Proving the ground-state spin of a linear bridge between two t₂g⁴ ions as the crystal field varies

The cluster has eight orbitals and 12 electrons, with model parameters in eV:
- ion A: orbitals xz, yz and xy at ε = −6.4, with xz raised by 0.3; U = 4, J = 0.8
- ligand L: orbitals x and y at ε = 0; no interaction
- ion B: orbitals xz, yz and xy at ε = −6.4, with xy raised by 0.3; U = 4, J = 0.8
Each atom has Σ εᵢnᵢ + U Σ nᵢ↑nᵢ↓, plus Kanamori's (U − 5J/2)nᵢnⱼ − 2J Sᵢ·Sⱼ + J(c†ᵢ↑c†ᵢ↓cⱼ↓cⱼ↑ + h.c.) for each pair of its orbitals. The hopping −t Σσ (c†ᵢσ cⱼσ + h.c.) has t = 0.4 for A(xz)–L(x), A(yz)–L(y), B(xz)–L(x) and B(yz)–L(y).

Let H(λ) be this Hamiltonian with λ eV added to the levels of A(xy) and B(xy). E(S) is the finite model's lowest energy with 12 electrons and total spin S. Which spin is lowest at each point of 2 ≤ λ ≤ 4?

Lower bounds are rounded down, intervals where the spin is proved are rounded inwards, and those that contain a crossing outwards. Percentages come from the printed intervals.

Values on a grid prove nothing in between, but each E is a minimum of functions linear in λ, and so is concave. It therefore lies above the chord through any two lower bounds, between their points, and below the straight line ⟨H(λ)⟩ of any one trial state, whose slope is that state's occupation of the raised orbitals. The lower bounds below come from verified Cholesky factorizations (the numbers of multiplets are 336 for S = 0 and 378 for S = 1; 0.4 s in all), and the lines from the lowest state at each point, rounded upwards.

λ | E(0) ≥ | line above E(0) | E(1) ≥ | line above E(1) | other spins ≥
2 | −19.4778 | −23.4777 + 2.0001λ | −19.5668 | −21.7259 + 1.0796λ | −19.4783
2.4 | −19.0358 | −19.3841 + 0.1452λ | −19.1388 | −21.6869 + 1.0618λ | −18.6783
2.51 | −19.0204 | −19.3599 + 0.1353λ | −19.0222 | −21.6774 + 1.0579λ | −18.4583
4 | −18.8835 | −19.1323 + 0.0623λ | −17.4721 | −21.5841 + 1.0281λ | −15.4783

The lines above E(1) from λ = 2 and 2.4 meet at λ ≈ 2.191, at a height of −19.3605. The nearest rival chord, under E(0), is at −19.2667 there and clears both ends too, so S = 1 on that whole interval. Between λ = 4 and 2.51, the chord under E(1) minus the line −19.1323 + 0.0623λ above E(0) goes from 1.4110 to −0.046273, which gives S = 0 from 4 down to 2.558. The points were chosen one at a time, each near the middle of a long stretch that was still open. Using every interval's chords and the lines from its two ends, they decide this much:

point added | proved | share of the range left open
2 and 4 | S = 1 on (2, 2.11); S = 0 on (2.57, 4) | 23%
2.4 | S = 1 on (2, 2.506); S = 0 on (2.516, 4) | 0.50%
2.51 | S = 1 on (2, 2.51172); S = 0 on (2.51211, 4) | 0.020%

The triplet and the singlet cross somewhere in 2.51172 ≤ λ ≤ 2.51211. At λ = 2.51 their lines' slopes are 1.0579 and 0.1353, so raising λ favours the singlet.